Completing the square for H₈⁷⁺ as a centred hexagonal pyramid

Nucleus 1 (charge 1) is at (0,0,0); nuclei 2–7 (charge 1) are at height z = 0, 2 from the z axis, at azimuths 0°, 60°, …, 300°; nucleus 8 (charge 1) is at (0,0,2). They are held fixed. An electron in ℝ³, at distances r₁, …, r₈ from them, has H = −½Δ − 1/r₁ − … − 1/r₈ in atomic units. We bound its ground energy E from below by an inequality that holds point by point.

Bounds are rounded outwards (lower ones down, upper ones up). Gaps, and the percentages of them closed, come from the printed numbers.

For any real vector field F, ‖∇ψ + Fψ‖² ≥ 0 shows that E is at least the infimum of W = V + ½div F − ½|F|², V being H's potential. With unit vectors uᵢ pointing away from the nuclei, div uᵢ = 2/rᵢ. So F = u₁ + u₂ + u₃ + u₄ + u₅ + u₆ + u₇ + u₈ cancels V exactly, but reaches |F| = 8 far away and proves only E ≥ −32.

The point group C₆v makes the sites within {2–7} equivalent. The distances are
site | to 1 | to 2 | to 3 | to 4 | to 5 | to 6 | to 7 | to 8
1 | 0 | 2 | 2 | 2 | 2 | 2 | 2 | 2
2 | 2 | 0 | 2 | 3.46 | 4 | 3.46 | 2 | 2.83
8 | 2 | 2.83 | 2.83 | 2.83 | 2.83 | 2.83 | 2.83 | 0

Keep those cusps but let F = Σ fᵢuᵢ weaken with tᵢ = rᵢ/(rᵢ + 2). Then V + ½div F = Σ [(fᵢ − Zᵢ)/rᵢ + ½uᵢ·∇fᵢ], Zᵢ being the charges. Tuning the coefficients, and then searching among round ones nearby, gives
f₁ = 1 − 0.5t₁ + 1.5t₁² + 2.1t₁(t₂+t₃+t₄+t₅+t₆+t₇) + 0.4t₁t₈,
f₂ = 1 − 3t₂ − 3.9t₂² + 1.2t₂t₁ + 0.9t₂(t₃+t₇) + 0.6t₂(t₄+t₆) − 0.6t₂t₅ + 0.4t₂t₈,
f₈ = 1 − 0.3t₈ − 2.5t₈² + 1.2t₈t₁ − 0.1t₈(t₂+t₃+t₄+t₅+t₆+t₇),
and the others by symmetry. Far away every t is 1, so Σ fᵢ = 15 + 6×(−1.9) + (−1.2) = 2.4 and W = −2.88. At some nearer points, in floating point, with W from the two rounded columns before it:
point | all tᵢ | all fᵢ | V + ½div F | ½F² | W
centroid | 0.11 0.50 0.50 0.50 0.50 0.50 0.50 0.47 | 1.69 −0.72 −0.72 −0.72 −0.72 −0.72 −0.72 0.24 | −3.622 | 0.415 | −4.037
midway 1–2 | 0.33 0.33 0.46 0.57 0.60 0.57 0.46 0.53 | 3.17 0.16 −0.43 −0.93 −1.01 −0.93 −0.43 0.20 | −3.743 | 0.253 | −3.996
midway 1–8 | 0.33 0.53 0.53 0.53 0.53 0.53 0.53 0.33 | 3.26 −0.72 −0.72 −0.72 −0.72 −0.72 −0.72 0.65 | −3.494 | 0.231 | −3.725
midway 2–3 | 0.46 0.33 0.33 0.57 0.64 0.64 0.57 0.57 | 4.21 0.21 0.21 −0.89 −1.12 −1.12 −0.89 0.16 | −3.419 | 0.515 | −3.934
midway 2–8 | 0.41 0.41 0.50 0.59 0.61 0.59 0.50 0.41 | 3.90 −0.13 −0.54 −0.95 −1.03 −0.95 −0.54 0.52 | −3.355 | 0.700 | −4.055
At a nucleus W stays finite, but can depend on the direction of approach: −3.88 ± 0.07 at 1, −3.76 ± 0.27 at 2 and −3.40 ± 0.61 at 8. The lowest value that a search finds is −4.125, at the distances 2.3, 3.0, 3.0, 3.0, 3.0, 3.0, 3.0, 0.28 from the nuclei. Points prove nothing between them, so interval arithmetic covers space, up to symmetry, with about 100000 boxes, and proves W ≥ −4.13 in all of them and beyond. Hence E ≥ −4.13.

W is concave in the coefficients, so tuning them is a convex problem. The proved floors below come from unrounded coefficients, tuned with a penalty on their size and a margin far away to spare boxes; the last column is the optimum without those, on sample points and uncertified. If ten million boxes give no proof, the penalty is raised, and the table counts only the last try. Gaps are measured from the top of −3.9866 ≤ E ≤ −3.9846, which 17 Sturmian shells give in 2.4 s.
terms in fᵢ | coefficients | E ≥ | gap/(−E) | boxes | time | optimum
tᵢ | 3 | −5.47 | 37% | 2000 | 0.2 s | −5.40
up to tᵢ² | 6 | −4.97 | 25% | 30000 | 0.5 s | −4.95
up to tᵢ⁴ | 12 | −4.28 | 7.4% | 60000 | 0.5 s | −4.23
up to tᵢ², tᵢtⱼ | 15 | −4.059 | 1.9% | 2000000 | 18 s | −4.048
up to tᵢ³, tᵢtⱼ | 18 | −4.04 | 1.4% | 4000000 | 29 s | −4.035
up to tᵢ⁴, tᵢtⱼ, tᵢ²tⱼ, tᵢtⱼ² | 39 | −4.005 | 0.51% | 6000000 | 42 s | −3.991

From the optimum −4.95, two more powers of tᵢ close 75% of the gap, and the products tᵢtⱼ instead close 93%. Leaving out one product and its symmetric partners lowers the optimum −4.048 to −4.093 for t₁t₂ (2 apart) and −4.072 for t₁t₈ (2 apart), but widens the fourth row's optimal gap by under a fifth for t₂t₃ (2 apart), t₂t₄ (3.46 apart), t₂t₅ (4 apart) or t₂t₈ (2.83 apart).